Raising a lower bound with cutting planes, one fixed square at a time: one C=S bond and one lone pair of thioformaldehyde with the three bonds at C each 8° out of plane

Thioformaldehyde (CH₂S, SMILES C=S), with the three bonds at C each 8° out of plane. Its heavy atoms lie in the xy plane. Bond lengths in Å: C–S 1.61. We keep 6 electrons in 5 atom-centred combinations of RHF/6-31G* orbitals, and freeze the other 18. They are 1 = sp(C→S), 2 = sp(S→C), 3 = p(C), 4 = p(S), 5 = pz(S).

Let a_p and b_p remove an up and a down electron from orbital p, and E_pq = a_p†a_q + b_p†b_q. Then H = Σ h_pq E_pq + ½ Σ (pq|rs) (E_pq E_rs − δ_qr E_ps) is defined by these rounded integrals, with h_pq = h_qp and (pq|rs) = (qp|rs) = (rs|pq). Any others are set to zero. That can drop small repulsion integrals, apart from their mean field, which we add to h. With that and the rounding, this H is only a model of the active space. Energies are in millihartree.
h11 = −2694, h22 = −2645, h33 = −2199, h44 = −2349, h55 = −2327, h12 = −561, h13 = −20, h14 = 3, h23 = 23, h24 = 8, h34 = −117
(11|11) = 806, (11|22) = 467, (11|33) = 599, (11|44) = 346, (11|55) = 340, (22|22) = 610, (22|33) = 352, (22|44) = 474, (22|55) = 461, (33|33) = 606, (33|44) = 289, (33|55) = 278, (44|44) = 483, (44|55) = 421, (55|55) = 465
(12|12) = 21, (13|13) = 68, (14|14) = 3, (15|15) = 5, (23|23) = 5, (24|24) = 51, (25|25) = 46, (34|34) = 5, (45|45) = 26
(11|12) = 40, (11|13) = 2, (11|23) = −2, (22|12) = 43, (22|23) = −7, (22|24) = −2, (22|34) = 7, (33|12) = 13, (33|13) = 9, (33|23) = 3, (33|34) = −10, (44|12) = 13, (44|23) = −5, (44|24) = −4, (55|12) = 12, (55|23) = −4
(12|34) = 7, (13|14) = 5, (13|23) = 6, (13|24) = 19, (14|23) = 3, (14|24) = 3, (15|25) = 4, (23|24) = 10

E₀ is the lowest energy of this finite-basis H for 6 electrons with total spin 0. ⟨H⟩ is linear in the moments γ_pq = ⟨E_pq⟩ and Γ(pq|rs) = ⟨E_pq E_rs⟩ − δ_qr γ_ps, the spin-free one- and two-electron reduced density matrices (RDMs). As H is real, we can take the state to be real, with γ_pq = γ_qp and Γ(pq|rs) = Γ(rs|pq) = Γ(qp|sr). Minimizing ⟨H⟩ over all values of the moments that meet a chosen set of necessary conditions is a semidefinite program, and gives a lower bound (the variational 2-RDM method, or bootstrap).

Our operators are the excitations E_pq, the triplet excitations M_pq = √6 b_p†a_q, the singlet pairs S_pq = b_q a_p + b_p a_q, the triplet pairs T_pq = √6 a_q a_p, the hole pairs S† and T†, and c_p = √2 a_p and c†. The square roots only clear fractions. Averaging a state over all directions of its spin leaves γ and Γ unchanged, so we always do so, for trial states too. Then γ and Γ determine the averages of our operators' products, through ⟨a_p†a_q⟩ = γ_pq/2, ⟨a_p†b_r†b_s a_q⟩ = [2Γ(pq|rs) + Γ(ps|rq)]/6 and ⟨a_p†a_r†a_s a_q⟩ = [Γ(pq|rs) − Γ(ps|rq)]/6, and the same with a and b exchanged.

The N-representability conditions that we impose are:
- Sum rules, two for the number of electrons and one for the total spin: Σ γ_pp = 6, Σ_r Γ(pq|rr) = 5γ_pq and Σ_r Γ(pr|rq) = −γ_pq.
- The square O†O has ⟨O†O⟩ ≥ 0 for every real combination O of the operators in a chosen basis, so that their moment matrix ⟨A†B⟩ is positive semidefinite. It has a block for each type of operator, and the constant 1 counts as type E. Complete blocks give the P (S, T), Q (S†, T†) and G (E, M) conditions.

For a cubic operator O, the three-body terms cancel in the anticommutator {O†, O} = O†O + OO†, which we take as its square. So ⟨{O†, O}⟩ ≥ 0 is one more condition on the same moments (Erdahl). Cubic operators in the basis get blocks of their own, with entries ⟨{A†, B}⟩. The blocks Ec and Ma hold the products E_pq c_r (spin 1/2) and M_pq a_r (spin 3/2), and if complete they give the T2 condition. Sc and Ta hold S_pq c_r (spin 1/2) and T_pq a_r (spin 3/2), and give T1. Not all are independent, as S_pq c_r + S_qr c_p + S_rp c_q = 0.

This H is small enough to diagonalize, so we do that first. To make a trial state, we take the main kets of the exact lowest state, and optimize and round their amplitudes. This trial state, which we don't normalize, gives an upper bound. In its kets, pq creates the singlet pair a_p†b_q† + a_q†b_p†, and pp creates a_p†b_p†.
ψ = 500|12 34 55⟩ + 447|11 34 55⟩ + 439|11 44 55⟩ + 402|22 34 55⟩ + 364|12 44 55⟩ + 271|22 33 55⟩ + 256|12 33 55⟩ + 236|22 44 55⟩ + 190|11 33 55⟩ + 38|13 24 55⟩ − 26|11 22 55⟩ − 18|11 24 55⟩ − 17|11 22 44⟩ + 16|13 44 55⟩ + 16|14 22 55⟩ − 15|11 22 34⟩ + 15|23 44 55⟩ − 14|33 44 55⟩ − 13|22 33 44⟩ − 12|12 33 44⟩ − 11|11 23 55⟩ + 11|13 22 55⟩ − 9|11 33 44⟩ − 7|24 33 55⟩ − 5|14 33 55⟩
Its energy is U ≈ −9668.806, and its correlation energy, counted from the determinant of its most occupied natural orbitals, is 50. The orbitals hold 1.07, 0.93, 0.89, 1.11 and 2.00 electrons. By the gap we mean U minus the lower bound, and by a gain or loss a rise or fall of the lower bound. We also use E₀ to judge our progress and decide when to stop.

We start with every linear and quadratic operator in the basis. The bound is then −9670.412.

Instead of enlarging the basis, we now add cutting planes: single conditions ⟨{O†, O}⟩ ≥ 0, in which O has up to 5 terms with fixed coefficients. The most violated cut on a few operators is the lowest eigenvector of their moment matrix at the minimizer. We also try 1 − θ times that matrix plus θ times the trial state's, which favours an O that nearly annihilates ψ. The eigenvectors are scaled and rounded to integers.

If the square averages to −v at the minimizer and to s in ψ, then moving the minimizer a fraction v/(v + s) of the way to ψ satisfies the cut. So its gain has the ceiling gap × v/(v + s). At each step we search the cubic operators for small sets that give a violated cut, and shortlist up to ten by cheap estimates that use ψ. We make their cuts for θ = 0, 0.5, 0.8 and 0.95, and discard any that the minimizer satisfies. We try the rest by solving again, and keep the best. Those that we show or work through are picked afterwards: the winner, and a random sample that favours cuts from the same set. Choices are made before rounding, and ties or very near ties are broken arbitrarily. Gains, losses and computed bounds follow from the rounded gaps, so a very small gain or loss shows as zero. Moments, matrix entries, weights and other diagnostics are each rounded from unrounded values, so they can disagree in the last digits, or show as zero when small. Numbers are computed in floating point unless they are called proved. Proved bounds are rounded outwards, and the windows between them come from the printed numbers, as do percentages. By the minimizer we mean the optimal moments, taken near their analytic centre if they aren't unique.

The dual solution is a certificate: it writes ⟨H⟩ as the bound plus nonnegative terms, such as weighted squares. A term's slack is its value in ψ, so the slacks add up to the gap and show where the bound, or ψ, falls short. In a tight certificate, an operator's square can therefore have a large weight only if the operator nearly annihilates ψ. A certificate's split into squares isn't unique, so squares that we quote in different places can come from different splits.

Step 1. The gap is 1.606. We try 17 cuts, and show 7.
The minimizer has Γ(33|33) = 0.193 (0.200 in ψ). For A = S33c2, B = S34c1, C = S33c1 and D = S44c2,
⟨{A†, A}⟩ = 8 − 4γ22 − 8γ33 + 4Γ(22|33) + 4Γ(33|33) = 1.5092
⟨{A†, B}⟩ = 2Γ(12|43) = 1.9950, ⟨{B†, B}⟩ = 4 − 2γ11 − 2γ33 − 2γ44 + Γ(11|33) + Γ(11|44) + 2Γ(33|44) + 2Γ(34|43) = 2.769
⟨{A†, C}⟩ = −4γ12 + 4Γ(12|33) = −0.4226, ⟨{B†, C}⟩ = −4γ34 + 2Γ(11|34) + 4Γ(33|34) = −0.198, ⟨{C†, C}⟩ = 8 − 4γ11 − 8γ33 + 4Γ(11|33) + 4Γ(33|33) = 0.927
⟨{A†, D}⟩ = 4Γ(34|34) = 1.0928, ⟨{B†, D}⟩ = 2Γ(12|34) = 1.5414, ⟨{C†, D}⟩ = 0, ⟨{D†, D}⟩ = 8 − 4γ22 − 8γ44 + 4Γ(22|44) + 4Γ(44|44) = 0.934
In ψ, these entries are 1.5422; 1.9985, 2.7357; −0.42354, −0.2055, 0.963; 1.1071, 1.5613, 0, 0.965.
θ | O | ⟨{O†, O}⟩ | in ψ | ceiling | gain
0 | 6A − 3B + 2C − 2D | −0.62 | 0.37 | 1.01 | 0.106
0.5 | 13A − 8B + 4C − 2D | −2.9 | 0.79 | 1.26 | 0.150
0.8 | 26A − 17B + 8C − 2D | −11 | 2.7 | 1.29 | 0.152
0.95 | 7A − 5B + 2C | −0.64 | 0.17 | 1.27 | 0.119
0 | 12 M31a4 + 11 M21a2 − 10 M32a4 − 7 M32a3 − 6 M42a3 | −3.9 | 1.8 | 1.10 | 0.062
0.95 | 12 M42a3 + 8 M31a3 − 3 M31a4 + 2 M32a4 | −0.76 | 0.39 | 1.06 | 0.060
0 | 11 S33c2 + 9 S14c3 − 5 S44c2 + 4 S33c1 | −2.6 | 1.5 | 1.02 | 0.119
We keep the square of 26 S33c2 − 17 S34c1 + 8 S33c1 − 2 S44c2. To see why S33c2 and S34c1 go together, note that (S33c2)†|11 44 55⟩ = (S34c1)†|12 34 55⟩. These kets have amplitudes 439 and 500 in ψ, so they cancel in the adjoint of S33c2 − 0.88 S34c1. Its square averages to 0.14 in ψ, against 1.5 for S33c2 alone.

Step 2. The gap is 1.454. We try 19 cuts, and show 5.
Terms with most slack, taking at most one from each block: the square of E11 + 0.76 E33 − 0.56 E12 − 0.87 + … with weight 128 has 0.41; the square of T12† + 0.51 T34† + … with weight 114 has 0.18.
The minimizer has Γ(33|44) = 0.697 (0.688 in ψ) and Γ(14|41) = −0.573 (−0.582 in ψ; coefficient 3 in ⟨H⟩, counting every term with this moment). For A = M42a3, B = M41a4 and C = M31a4,
⟨{A†, A}⟩ = 3γ44 + Γ(22|33) − 2Γ(22|44) − Γ(23|32) − Γ(24|42) − 2Γ(33|44) − Γ(34|43) = 1.1300
⟨{A†, B}⟩ = Γ(12|43) − Γ(13|42) = 1.45604, ⟨{B†, B}⟩ = 3γ44 − Γ(11|44) − 2Γ(14|41) − 3Γ(44|44) = 1.9717
⟨{A†, C}⟩ = 0, ⟨{B†, C}⟩ = 3γ34 − 2Γ(11|34) − Γ(13|41) − 3Γ(34|44) = −0.3423, ⟨{C†, C}⟩ = 3γ33 − 2Γ(11|33) + Γ(11|44) − Γ(13|31) − Γ(14|41) − 2Γ(33|44) − Γ(34|43) = 1.131
In ψ, these entries are 1.1559; 1.4657, 1.9628; 0, −0.342, 1.157.
θ | O | ⟨{O†, O}⟩ | in ψ | ceiling | gain
0 | 9A − 7B − 2C | −0.38 | 0.18 | 0.99 | 0.046
0.8 | 29A − 23B − 7C | −3.8 | 1.8 | 0.99 | 0.040
0.5 | 18 M42a3 − 14 M41a4 − 10 M11a2 − 5 M31a4 | −3.0 | 0.76 | 1.16 | 0.046
0 | 17 M11a4 − 14 M33a4 + 13 M22a4 + 3 M21a3 − M41a4 | −1.7 | 0.37 | 1.19 | 0.064
0.8 | 34 M11a4 + 30 M22a4 + 3 M21a3 − M41a4 | −3.6 | 0.22 | 1.37 | 0.116
We keep the square of 34 M11a4 + 30 M22a4 + 3 M21a3 − M41a4. Note that M11a4|12 34 55⟩ = −M22a4|12 34 55⟩ and M11a4|13 24 55⟩ = M22a4|12 34 55⟩. In ψ, |12 34 55⟩ and |13 24 55⟩ have amplitudes 500 and 38, so they cancel in M11a4 + 0.92 M22a4. Its square averages to 0.005 in ψ, against 1.6 for M11a4 alone.

Step 3. The gap is 1.338. We try 18 cuts, and show 7.
Slack in each block or other part of the certificate, leaving out any that rounds to zero: E 0.86, M 0.09, S 0.05, S† 0.11, T† 0.14, cuts 0.09.
The minimizer has Γ(11|11) = 0.517 (0.523 in ψ). For A = S11c2, B = S24c1 and C = S55c1,
⟨{A†, A}⟩ = 8 − 8γ11 − 4γ22 + 4Γ(11|11) + 4Γ(11|22) = 0.00264
⟨{A†, B}⟩ = 2γ14 − 2Γ(11|14) − 2Γ(12|24) − 2Γ(14|22) = 0.033, ⟨{B†, B}⟩ = 4 − 2γ11 − 2γ22 − 2γ44 + Γ(11|22) + Γ(11|44) + 2Γ(22|44) + 2Γ(24|42) = 0.46
⟨{A†, C}⟩ = −4Γ(15|25) = −0.114, ⟨{B†, C}⟩ = 4Γ(25|45) = −0.008, ⟨{C†, C}⟩ = 8 − 4γ11 − 8γ55 + 4Γ(11|55) + 4Γ(55|55) = 4.29
In ψ, these entries are 0.00773; 0.0329, 0.465; −0.069, −0.002, 4.29.
θ | O | ⟨{O†, O}⟩ | in ψ | ceiling | gain
0 | 32A − 2B + C | −2.7 | 5.4 | 0.45 | 0.045
0.5 | 37A − 3B + C | −3.7 | 6.7 | 0.48 | 0.049
0.8 | 40A − 3B + C | −4.3 | 7.4 | 0.49 | 0.050
0.95 | 29 M42a3 − 23 M41a4 − 19 M11a2 − 8 M31a4 + M22a3 | −10 | 0.3 | 1.30 | 0.052
0.5 | 28 M42a3 + 17 M31a3 − 5 M32a3 + 5 M32a4 + M12a3 | −6.1 | 1.3 | 1.10 | 0.129
0.5 | 28 M42a3 + 17 M31a3 − 5 M32a3 + 5 M32a4 − M21a3 | −6.1 | 1.3 | 1.10 | 0.128
0.8 | 17 M42a3 + 11 M31a3 − 3 M32a3 + 2 M32a4 | −1.7 | 0.77 | 0.92 | 0.084
We keep the square of 28 M42a3 + 17 M31a3 − 5 M32a3 + 5 M32a4 + M12a3. Note that (M42a3)†|11 44 55⟩ = −(M31a3)†|12 34 55⟩. These kets have amplitudes 439 and 500 in ψ, so they cancel in the adjoint of M42a3 + 0.88 M31a3. Its square averages to 0.12 in ψ, against 1.2 for M42a3 alone.

Step 4. The gap is 1.209. We try 21 cuts, and show 4.
For A = M53a5 and B = M54a5,
⟨{A†, A}⟩ = 3γ55 − Γ(33|55) − 2Γ(35|53) − 3Γ(55|55) = −0.00085
⟨{A†, B}⟩ = −Γ(34|55) − 2Γ(35|54) = 0.00115, ⟨{B†, B}⟩ = 3γ55 − Γ(44|55) − 2Γ(45|54) − 3Γ(55|55) = 0.0001
In ψ, these entries are 0; 0, 0.
θ | O | ⟨{O†, O}⟩ | in ψ | ceiling | gain
0 | 2A − B | −0.0079 | 0 | 1.21 | 0.026
0.95 | 40 M21a2 − 12 M32a4 − 11 M42a3 + 4 M31a4 − 2 M11a4 | −4.7 | 0.82 | 1.03 | 0.067
0.5 | 22 M31a2 + 3 M12a3 + 3 M21a3 + M12a4 + M32a4 | −1.6 | 0.78 | 0.81 | 0.082
0 | 31 S11c2 − 2 S24c1 + S55c1 | −2.7 | 5.2 | 0.41 | 0.040
We keep the square of 22 M31a2 + 3 M12a3 + 3 M21a3 + M12a4 + M32a4.

Step 5. The gap is 1.127. We try 13 cuts, and show 5.
The minimizer has Γ(35|53) = −0.876 (−0.886 in ψ; coefficient 0 in ⟨H⟩). For A = M53a5 and B = M54a5,
⟨{A†, A}⟩ = 3γ55 − Γ(33|55) − 2Γ(35|53) − 3Γ(55|55) = −0.00046
⟨{A†, B}⟩ = −Γ(34|55) − 2Γ(35|54) = 0.0008, ⟨{B†, B}⟩ = 3γ55 − Γ(44|55) − 2Γ(45|54) − 3Γ(55|55) = 0.0009
In ψ, these entries are 0; 0, 0.
θ | O | ⟨{O†, O}⟩ | in ψ | ceiling | gain
0 | 2A − B | −0.0041 | 0 | 1.13 | 0.007
0.8 | 40 M11a2 + 12 M41a3 + 11 M31a4 + 4 M42a3 − 2 M21a4 | −2.4 | 0.59 | 0.90 | 0.022
0.5 | 27 M21a2 − 9 M32a4 − 8 M42a3 + 3 M31a4 − M12a3 | −2.1 | 0.36 | 0.96 | 0.052
0 | 40 S11c2 + 5 S55c1 − 4 S55c2 + S22c3 | −4.5 | 8.4 | 0.39 | 0.020
0 | 6 S13c5 + 6 S24c5 − 5 S14c5 − 5 S23c5 | −0.21 | 0.11 | 0.74 | 0.028
We keep the square of 27 M21a2 − 9 M32a4 − 8 M42a3 + 3 M31a4 − M12a3. Note that (M32a4)†|12 33 55⟩ = −(M42a3)†|12 44 55⟩. These kets have amplitudes 256 and 364 in ψ, so they cancel in the adjoint of M32a4 + 0.7 M42a3. Its square averages to 0.13 in ψ, against 0.72 for M32a4 alone.

Step 6. The gap is 1.075. We try 20 cuts, and show 6.
The minimizer has Γ(11|44) = 1.275 (1.259 in ψ). For A = M41a2, B = M31a2 and C = M43a4,
⟨{A†, A}⟩ = 3γ44 + Γ(11|22) − 2Γ(11|44) − Γ(12|21) − Γ(14|41) − 2Γ(22|44) − Γ(24|42) = 0.00133
⟨{A†, B}⟩ = 3γ34 − 2Γ(11|34) − Γ(13|41) − 2Γ(22|34) − Γ(23|42) = −0.00164, ⟨{B†, B}⟩ = 3γ33 + Γ(11|22) − 2Γ(11|33) − Γ(12|21) − Γ(13|31) − 2Γ(22|33) − Γ(23|32) = 0.0023
⟨{A†, C}⟩ = Γ(13|24) − Γ(14|23) = −0.00387, ⟨{B†, C}⟩ = 0, ⟨{C†, C}⟩ = 3γ44 − Γ(33|44) − 2Γ(34|43) − 3Γ(44|44) = 0.00733
In ψ, these entries are 0.0045; −0.0011, 0.0051; −0.0054, 0, 0.0088.
θ | O | ⟨{O†, O}⟩ | in ψ | ceiling | gain
0 | 2A + B + C | −0.0071 | 0.0059 | 0.59 | 0.015
0.5 | 5A + 3C + 2B | −0.040 | 0.028 | 0.63 | 0.019
0.8 | 3A + 2C + B | −0.013 | 0.0094 | 0.62 | 0.021
0.95 | 25 M42a3 + 16 M31a3 − 12 M11a2 − 5 M32a3 + 3 M32a4 | −1.9 | 1.5 | 0.60 | 0.013
0.5 | 15 M42a3 − 12 M41a4 − 10 M11a2 − 4 M31a4 | −1.5 | 0.49 | 0.81 | 0.033
0.5 | 40 M41a2 + 22 M43a4 + 17 M31a2 + M12a3 | −2.8 | 1.4 | 0.72 | 0.021
We keep the square of 15 M42a3 − 12 M41a4 − 10 M11a2 − 4 M31a4. Note that (M42a3)†|11 44 55⟩ = (M41a4)†|12 34 55⟩. These kets have amplitudes 439 and 500 in ψ, so they cancel in the adjoint of M42a3 − 0.88 M41a4. Its square averages to 0.10 in ψ, against 1.2 for M42a3 alone.

Step 7. The gap is 1.042. We try 20 cuts, and show 6.
The minimizer has Γ(24|42) = −0.524 (−0.527 in ψ; coefficient 51 in ⟨H⟩). For A = M41a2, B = M12a4, C = M21a4 and D = M31a4,
⟨{A†, A}⟩ = 3γ44 + Γ(11|22) − 2Γ(11|44) − Γ(12|21) − Γ(14|41) − 2Γ(22|44) − Γ(24|42) = 0.0011
⟨{A†, B}⟩ = 3Γ(14|14) = −0.0143, ⟨{B†, B}⟩ = 3γ11 − 2Γ(11|22) − 2Γ(11|44) − Γ(12|21) − Γ(14|41) + Γ(22|44) − Γ(24|42) = 1.114
⟨{A†, C}⟩ = −3Γ(24|24) = 0.0279, ⟨{B†, C}⟩ = −3Γ(12|12) = −1.272, ⟨{C†, C}⟩ = 3γ22 − 2Γ(11|22) + Γ(11|44) − Γ(12|21) − Γ(14|41) − 2Γ(22|44) − Γ(24|42) = 1.57
⟨{A†, D}⟩ = −3Γ(24|34) = 0.047, ⟨{B†, D}⟩ = −3Γ(12|13) = −0.053, ⟨{C†, D}⟩ = 3γ23 − 2Γ(11|23) − Γ(12|31) − 2Γ(23|44) − Γ(24|43) = 0.007, ⟨{D†, D}⟩ = 3γ33 − 2Γ(11|33) + Γ(11|44) − Γ(13|31) − Γ(14|41) − 2Γ(33|44) − Γ(34|43) = 1.17
In ψ, these entries are 0.0045; −0.0227, 1.13; 0.0370, −1.280, 1.563; 0.0423, −0.05, 0.006, 1.16.
θ | O | ⟨{O†, O}⟩ | in ψ | ceiling | gain
0 | 19A − 2B − 2C − D | −0.88 | 0.45 | 0.69 | 0.046
0.5 | 22A − 3B − 3C − D | −1.2 | 0.52 | 0.73 | 0.045
0.8 | 21 M41a2 − 4 M42a3 − 3 M12a4 − 3 M21a4 + 3 M41a4 | −1.5 | 0.40 | 0.82 | 0.043
0.95 | 13 M42a3 − 10 M41a2 + 9 M31a3 − 7 M13a4 + 3 M41a3 | −0.83 | 0.44 | 0.68 | 0.011
0.95 | 3 M41a2 + 2 M43a4 | −0.0078 | 0.011 | 0.43 | 0.014
0.95 | 25 S11c2 + 25 S22c1 + S22c3 + S44c1 + S55c2 | −2.9 | 3.5 | 0.47 | 0.023
We keep the square of 19 M41a2 − 2 M12a4 − 2 M21a4 − M31a4.

Step 8. The gap is 0.996. We try 19 cuts, and show 4.
Terms with most slack: the square of E11 − 0.89 E22 − 0.86 E12 + 0.74 E33 + … with weight 139 has 0.25; the square of S55† − 0.53 S24† + 0.49 S12† − 0.47 S14† + … with weight 52 has 0.07; the square of T12† + 0.83 T34† + 0.05 T14† − 0.03 T23† + … with weight 37 has 0.06.
The minimizer has Γ(33|55) = 1.788 (1.771 in ψ). For A = M53a5 and B = M54a5,
⟨{A†, A}⟩ = 3γ55 − Γ(33|55) − 2Γ(35|53) − 3Γ(55|55) = −0.00072
⟨{A†, B}⟩ = −Γ(34|55) − 2Γ(35|54) = 0.00063, ⟨{B†, B}⟩ = 3γ55 − Γ(44|55) − 2Γ(45|54) − 3Γ(55|55) = 0.0001
In ψ, these entries are 0; 0, 0.
θ | O | ⟨{O†, O}⟩ | in ψ | ceiling | gain
0 | 2A − B | −0.0053 | 0 | 1.00 | 0.010
0 | 23 M42a3 − 18 M41a4 − 16 M11a2 − 6 M31a4 + M22a3 | −2.0 | 0.41 | 0.83 | 0.053
0.5 | 18 S33c2 − 13 S34c1 − 10 S22c1 + 5 S33c1 | −1.6 | 0.93 | 0.63 | 0.027
0.95 | 40 S33c2 − 28 S34c1 + 12 S33c1 + S55c1 | −1.8 | 4.9 | 0.268 | 0.011
We keep the square of 23 M42a3 − 18 M41a4 − 16 M11a2 − 6 M31a4 + M22a3.

Step 9. The gap is 0.943. We try 22 cuts, and show 8.
Slack by part: E 0.33, M 0.08, S 0.06, S† 0.17, T† 0.08, cuts 0.22.
The minimizer has Γ(12|43) = 1.010 (0.999 in ψ; coefficient 14 in ⟨H⟩). For A = S33c2, B = S34c1, C = S22c1 and D = S33c1,
⟨{A†, A}⟩ = 8 − 4γ22 − 8γ33 + 4Γ(22|33) + 4Γ(33|33) = 1.5715
⟨{A†, B}⟩ = 2Γ(12|43) = 2.0201, ⟨{B†, B}⟩ = 4 − 2γ11 − 2γ33 − 2γ44 + Γ(11|33) + Γ(11|44) + 2Γ(33|44) + 2Γ(34|43) = 2.7252
⟨{A†, C}⟩ = −4Γ(13|23) = −0.0053, ⟨{B†, C}⟩ = 4Γ(23|24) = −0.0225, ⟨{C†, C}⟩ = 8 − 4γ11 − 8γ22 + 4Γ(11|22) + 4Γ(22|22) = 0.0068
⟨{A†, D}⟩ = −4γ12 + 4Γ(12|33) = −0.4092, ⟨{B†, D}⟩ = −4γ34 + 2Γ(11|34) + 4Γ(33|34) = −0.1926, ⟨{C†, D}⟩ = 4Γ(23|23) = −0.020, ⟨{D†, D}⟩ = 8 − 4γ11 − 8γ33 + 4Γ(11|33) + 4Γ(33|33) = 0.955
In ψ, these entries are 1.5422; 1.9985, 2.73565; −0.00457, −0.0210, 0.0075; −0.42354, −0.2055, −0.0274, 0.963.
θ | O | ⟨{O†, O}⟩ | in ψ | ceiling | gain
0 | 11A − 8B − 7C + 3D | −0.67 | 0.40 | 0.59 | 0.028
0.5 | 11A − 8B − 6C + 3D | −0.64 | 0.37 | 0.60 | 0.031
0.8 | 14A − 10B − 7C + 4D | −0.89 | 0.53 | 0.59 | 0.035
0.95 | 7A − 5B − 3C + 2D | −0.21 | 0.13 | 0.58 | 0.038
0.5 | 18 M42a3 + 11 M31a3 + 9 M11a2 + 5 M41a3 + 3 M32a4 | −1.6 | 0.82 | 0.62 | 0.036
0.5 | 34 M12a3 + 24 M21a3 − 15 M11a4 + 14 M31a2 − 6 M21a4 | −4.3 | 2.8 | 0.57 | 0.029
0.95 | 26 S33c2 − 18 S34c1 − 13 S22c1 + 7 S33c1 − S44c2 | −3.4 | 1.7 | 0.63 | 0.033
0.95 | 40 S33c2 − 28 S34c1 + 12 S33c1 + S55c1 | −1.7 | 4.9 | 0.243 | 0.011
We keep the square of 7 S33c2 − 5 S34c1 − 3 S22c1 + 2 S33c1.

Step 10. The gap is 0.905. We try 20 cuts, and show 3.
The minimizer has Γ(33|55) = 1.781 (1.771 in ψ). For A = M53a5 and B = M54a5,
⟨{A†, A}⟩ = 3γ55 − Γ(33|55) − 2Γ(35|53) − 3Γ(55|55) = −0.0006
⟨{A†, B}⟩ = −Γ(34|55) − 2Γ(35|54) = 0.0004, ⟨{B†, B}⟩ = 3γ55 − Γ(44|55) − 2Γ(45|54) − 3Γ(55|55) = 0.0000
In ψ, these entries are 0; 0, 0.
θ | O | ⟨{O†, O}⟩ | in ψ | ceiling | gain
0 | 2A − B | −0.0040 | 0 | 0.91 | 0.005
0.5 | 18 M42a3 + 11 M31a3 + 10 M11a2 + 5 M41a3 + 3 M32a4 | −1.4 | 0.88 | 0.56 | 0.023
0 | 35 M43a4 + 6 M22a3 − 4 M21a4 − 2 M41a3 − M12a3 | −1.7 | 0.47 | 0.71 | 0.008
We keep the square of 18 M42a3 + 11 M31a3 + 10 M11a2 + 5 M41a3 + 3 M32a4.

Step 11. The gap is 0.882. We try 10 cuts, and show 5.
The minimizer has Γ(22|33) = 0.897 (0.886 in ψ) and Γ(11|22) = 0.5565 (0.5536 in ψ). For A = M22a3, B = M11a3, C = M21a4 and D = M41a3,
⟨{A†, A}⟩ = 3γ22 − 3Γ(22|22) − Γ(22|33) − 2Γ(23|32) = 1.56492
⟨{A†, B}⟩ = −Γ(11|22) − 2Γ(12|21) = −1.64865, ⟨{B†, B}⟩ = 3γ11 − 3Γ(11|11) − Γ(11|33) − 2Γ(13|31) = 1.7386
⟨{A†, C}⟩ = Γ(12|43) − Γ(13|42) = 1.4741, ⟨{B†, C}⟩ = −2Γ(12|43) − Γ(13|42) = −1.5373, ⟨{C†, C}⟩ = 3γ22 − 2Γ(11|22) + Γ(11|44) − Γ(12|21) − Γ(14|41) − 2Γ(22|44) − Γ(24|42) = 1.563
⟨{A†, D}⟩ = −2Γ(12|24) − Γ(14|22) = 0.057, ⟨{B†, D}⟩ = 3γ14 − 3Γ(11|14) − Γ(13|34) − 2Γ(14|33) = −0.0218, ⟨{C†, D}⟩ = −3Γ(24|34) = 0.048, ⟨{D†, D}⟩ = 3γ44 + Γ(11|33) − 2Γ(11|44) − Γ(13|31) − Γ(14|41) − 2Γ(33|44) − Γ(34|43) = 0.71
In ψ, these entries are 1.55612; −1.64255, 1.7378; 1.4657, −1.5320, 1.563; 0.0506, −0.0206, 0.042, 0.72.
θ | O | ⟨{O†, O}⟩ | in ψ | ceiling | gain
0 | 22A + 19B − 2C − D | −0.63 | 0.48 | 0.50 | 0.017
0.95 | 23A + 20B − 2C − D | −0.70 | 0.51 | 0.51 | 0.018
0.8 | M11a3 + M22a3 − M43a4 | −0.00076 | 0 | 0.88 | 0.011
0.95 | 40 M43a4 + 7 M22a3 − 5 M21a4 − 2 M41a3 − M12a3 | −2.5 | 0.54 | 0.73 | 0.012
0.95 | 2 M53a5 − M54a5 | −0.0047 | 0 | 0.88 | 0.009
We keep the square of 23 M22a3 + 20 M11a3 − 2 M21a4 − M41a3.

Steps 12 to 18, showing only what we keep:
step | gap | θ | O | ⟨{O†, O}⟩ | in ψ | ceiling | gain
12 | 0.864 | 0.5 | 29 S22c1 + 11 S11c2 − S11c4 + S44c1 + S55c2 | −1.6 | 2.4 | 0.35 | 0.014
13 | 0.850 | 0.5 | 28 M12a3 + 20 M21a3 + 15 M31a2 − 12 M11a4 − 5 M21a4 | −2.6 | 2.3 | 0.45 | 0.016
14 | 0.834 | 0 | M11a3 + M22a3 − M43a4 | −0.00051 | 0 | 0.83 | 0.009
15 | 0.825 | 0.95 | 11 M42a3 − 8 M41a4 + 3 M11a2 + 3 M41a3 − M41a2 | −0.25 | 0.089 | 0.61 | 0.013
16 | 0.812 | 0.5 | 40 M11a2 + 20 M31a2 + 12 M41a3 + 9 M32a3 − 2 M21a4 | −4.1 | 1.2 | 0.63 | 0.006
17 | 0.806 | 0 | 26 M22a3 + 22 M11a3 + 14 M31a2 − 3 M21a4 + M32a3 | −0.49 | 0.68 | 0.34 | 0.013
18 | 0.793 | 0.95 | 29 M41a2 − 12 M23a4 + 3 M41a3 − M22a3 + M31a4 | −0.75 | 1.1 | 0.32 | 0.011

With 18 cuts, the bound is −9669.588 and the gap is 0.782. We stop here to keep the program small. These are the cuts' weights in the final certificate, and what each is now worth:
step | gain when added | weight now | loss if removed now
1 | 0.152 | 0 | 0.000
2 | 0.116 | 0 | 0.000
3 | 0.129 | 0 | 0.000
4 | 0.082 | 0 | 0.000
5 | 0.052 | 0.11 | 0.193
6 | 0.033 | 0 | 0.000
7 | 0.046 | 0.10 | 0.031
8 | 0.053 | 0.049 | 0.053
9 | 0.038 | 0 | 0.000
10 | 0.023 | 0.0083 | 0.001
11 | 0.018 | 0 | 0.000
12 | 0.014 | 0.016 | 0.015
13 | 0.016 | 0.011 | 0.022
14 | 0.009 | 18 | 0.004
15 | 0.013 | 0.16 | 0.020
16 | 0.006 | 0.0028 | 0.008
17 | 0.013 | 0.047 | 0.020
18 | 0.011 | 0.026 | 0.011
Putting the cuts' terms into the basis instead (30 more operators), so that the solver can choose the coefficients, leaves a gap of 0.439.

For comparison, we can always take the most violated cut that we find, with θ = 0. To offset the factors √6, we divide the violations in blocks Ma and Ta by 1.5 before comparing them. That gives these cuts and gaps: 6 S33c2 − 3 S34c1 + 2 S33c1 − 2 S44c2 → 1.500; 16 S33c2 + 11 S13c4 + 9 S44c1 − 8 S34c1 + 7 S23c4 → 1.485; 23 S33c2 + 17 S11c2 − 16 S34c1 + 7 S33c1 + S55c1 → 1.418; 28 S22c1 − 2 S33c1 + 2 S44c1 − S11c4 + S55c2 → 1.352; 10 S33c2 − 7 S22c1 − 6 S34c1 + 3 S33c1 − 2 S44c2 → 1.321; 21 S13c2 − 15 S23c1 + 2 S22c4 − S34c2 → 1.263; 40 S11c2 + 5 S55c1 − 4 S55c2 − 3 S24c1 → 1.247; 18 S33c2 − 14 S34c1 − 10 S11c2 + 4 S44c1 + S13c2 → 1.221; 24 M42a3 − 19 M41a4 − 16 M11a2 − 7 M31a4 + M21a4 → 1.168; 20 S44c1 + 19 S23c4 − 9 S33c1 − 5 S33c2 − S11c4 → 1.154. After as many cuts, the search above had 0.882.

Completing every cubic block would leave a gap of 0.041.

The sum-of-squares certificate for the conditions that we chose, rounded to rational numbers and verified in exact arithmetic, proves E₀ ≥ −9669.589.

With the trial state, we have proved −9669.589 ≤ E₀ ≤ −9668.805, a window of 0.784, or 1.6% of ψ's correlation energy. Our earlier diagonalization gave E₀ ≈ −9668.835, so the lower bound is off by 0.754 and the upper by 0.030.